Weighted clusters for the SU(4) Heisenberg model on the square-kagome lattice with centred triangles, J = (1, 1, 1, 1)

SU(4) spins, each with four colours, sit on the infinite square-kagome lattice with centred triangles. Its 2D cell has ten sites (A1, A2, B1 to B4, C1 to C4), and B3(0,−1) is B3 shifted by (0,−1) cells. Each cell's 24 bonds form four symmetry classes:
class 1, J₁ = 1: A1–B1, A1–B2, A1–B3(0,−1), A1–B4(0,−1), A2–B1(1,0), A2–B2, A2–B3, A2–B4(1,0) (making a connected net)
class 2, J₂ = 1: B1–B2, B1–B4, B2–B3, B3–B4 (making squares)
class 3, J₃ = 1: A1–C1, A1–C2(0,−1), A2–C3(1,0), A2–C4 (spokes, making three-site paths)
class 4, J₄ = 1: B1–C1, B1–C3, B2–C1, B2–C4, B3–C2, B3–C4, B4–C2, B4–C3 (spokes, making octagons)
H = Σ J Pᵢⱼ counts each bond once. Pᵢⱼ swaps two sites' colours. Bound the ground-state energy per site, e.

Bounds are rounded outwards (lower ones down, upper ones up), and a tiny safety margin can shift even round values. Unless stated otherwise, gaps and percentages come from the printed numbers.

Let p₁, p₂, p₃, p₄ be the means of ⟨P⟩ over each class. Then e = 0.8 p₁ + 0.4 p₂ + 0.4 p₃ + 0.8 p₄. The contents of Young diagrams with at most four rows show p₃ ≥ −1 on a bond, p₄ ≥ −1 on a bond, 4p₁ + 2p₃ ≥ −3 on a six-arm star (A1, B1, B2, C1, B3(0,−1), B4(0,−1), C2(0,−1)) and 2p₁ + 2p₂ + 2p₄ ≥ −3 on a six-arm star (B1, A1, B2, B4, C1, C3, A2(−1,0)). Multiplying by 0.2, 0.4, 0.1 and 0.2 and summing gives e ≥ −1.5000.

Any state bounds e from above. These repeat a unit along the given cell vectors, perhaps with commuting or disjoint gates on top, so that interval arithmetic can evaluate them on the infinite lattice.
optimized unit | repeated by | e ≤
ten unentangled spins | (1,0) (0,1) | 10⁻⁶
one 8-site, one 7-site and one 5-site cluster | (1,1) (1,−1) | −0.9392
one 8-site, one 7-site and one 5-site cluster joined by seven 2-site gates | (1,1) (1,−1) | −0.9516

For Anderson's cluster bound, spread one cell's total couplings, 8 for p₁, 4 for p₂, 4 for p₃ and 8 for p₄, over the matching terms in a cluster, to make an operator W. Averaged over its symmetry copies, ⟨W⟩ = 10e in the ground state, so e ≥ λ/10 for its lowest eigenvalue λ. The weights can be tuned, and other terms added with weights that cancel over equivalent places, since neither changes that average. These are four of 28 clusters tried with tuned weights, each the best trade-off of bound and simplicity in its size range, except III, picked as a weaker contrast:
I, a triangle with three of its seven neighbours: A1, B1, C1, B2, C3, A2(−1,0)
II, a triangle with five of its seven neighbours: A1, B1, C1, B2, C3, B4, A2(−1,0), C2(0,−1)
III, C1 with its three neighbours and four further sites: C1, A1, B1, B2, B3, B4, C2, A1(0,1)
IV, B1 with its six neighbours and three further sites: B1, B2, B4, B3, C1, C3, A1, A2(−1,0), C2(0,−1), C4(−1,0)

The table has certified lower bounds on e, with the number of free weights in brackets. The gap is from a row's best bound to the best trial state's energy, relative to 1.5516, that state's depth below the infinite-temperature energy 0.6.
cluster | sites | bonds by class | equal weights | tuned weights | added pair terms | added three-site terms | gap | seconds
I | 6 | 3+1+2+3 | −1.8437 | −1.6001 (5) | −1.6001 (6) | −1.6001 (11) | 42% | 0.3
II | 8 | 4+2+3+4 | −1.7531 | −1.3375 (9) | −1.3304 (13) | −1.3266 (32) | 24% | 1
III | 8 | 4+4+2+4 | −2.1675 | −2.0007 (1) | none free | none free | 68% | 0.3
IV | 10 | 4+4+4+4 | −1.6230 | −1.3232 (4) | −1.3114 (9) | not run | 23% | 4
On IV, tuned weights close 45% of the gap from −1.6230 and added pair terms 1.8%. The 6 sites of I beat the 8 of III by 0.4006.

Number the sites of IV from 1 to 10. Each row's terms share its weight evenly.
for | terms | equal weight | mean in a ground state of that W | tuned weight
p₁ | 1–7, 1–8 | 4 | −0.526 | 7.47
p₁ | 2–7, 3–8 | 4 | −0.937 | 0.53
p₂ | 1–2, 1–3 | 2 | −0.359 | 4
p₂ | 2–4, 3–4 | 2 | −0.573 | 0
p₃ | 5–7, 6–8 | 2 | −0.948 | 0.83
p₃ | 7–9, 8–10 | 2 | −0.215 | 3.17
p₄ | 1–5, 1–6 | 4 | −0.570 | 7.33
p₄ | 2–5, 3–6 | 4 | −0.977 | 0.67
Equal weights let p₁ be −0.937 on 2–7 but −0.526 on the equivalent 1–7. Tuning gives these two terms the weights 0.27 and 3.7, and both means become −0.446 in a mixture of the tuned W's lowest states. For the Young diagrams [3,3,2,2], [4,2,2,2], [4,3,2,1], [5,2,2,1], [3,3,3,1], W's lowest levels are −13.2316, −13.2316, −13.2286, −13.2286, −13.1673, and no other sector goes below the least of them. With these rounded weights, interval Cholesky factorization proves W ≥ −13.2317, so e ≥ −1.3232.

That optimum still tells apart operators that the lattice makes equivalent. Added terms equalize the sets (a), (b) and (c) in turn, each the best of up to four tried, using three of the five further free weights.
set | added terms | mean just before its turn | weight
(a) | P on 1–9, 1–10 | 0.431 | 0.35
(a) | P on 2–9, 3–10 | 0.033 | −0.35
(b) | P on 2–6, 3–5 | 0.491 | 0.22
(b) | P on 4–5, 4–6 | 0.061 | −0.22
(c) | P on 2–10, 3–9 | 0.313 | 0.02
(c) | P on 4–9, 4–10 | 0.017 | −0.02
The eight earlier weights are now 6.73, 1.27, 3.87, 0.13, 0.75, 3.25, 7.43, 0.57. With this rounding, W ≥ −13.1239, so e ≥ −1.3124, a gain of 0.0108. With unrounded weights, the three steps bring 64.3%, 30.5% and 5.2% of the gain. The table's −1.3114 comes from a separate certificate, with all nine free weights tuned to seven decimals.

The best lower bound is the table's entry for IV with added pair terms, whose certificate isn't printed. So −1.3114 ≤ e ≤ −0.9516, which is 0.9516 to 1.3114 below the unentangled state's 0.
uncertified mean | optimum of cluster IV | best trial state | difference × coefficient in e
p₁ | −0.4160 | −0.2086 | 0.1659
p₂ | −0.2820 | −0.2794 | 0.0010
p₃ | −0.7166 | −0.5081 | 0.0834
p₄ | −0.7239 | −0.5873 | 0.1093
The last column adds up to 0.3596, which differs from cluster IV's gap of 0.3598 owing to rounding.

Retuning cluster II, without added terms, at other values of J₃ gives these bounds, beside its uncertified means:
J₃ | e ≥ | p₁ | p₂ | p₃ | p₄
0.25 | −1.1369 | −0.56 | −0.18 | −0.55 | −0.70
0.5 | −1.1974 | −0.52 | −0.20 | −0.65 | −0.72
0.75 | −1.2650 | −0.48 | −0.22 | −0.70 | −0.73
1.25 | −1.4140 | −0.43 | −0.25 | −0.78 | −0.72
1.5 | −1.4937 | −0.41 | −0.27 | −0.81 | −0.71
2 | −1.6606 | −0.39 | −0.29 | −0.85 | −0.69
Used as a trial state at another J₃, the original ground state has energy e + (0.4 p₃)(J₃ − 1), which can't be below that row's bound. Since e ≤ −0.9516, J₃ = 0.25 gives p₃ ≤ (−1.1369 + 0.9516)/(−0.3) ≤ 0.618.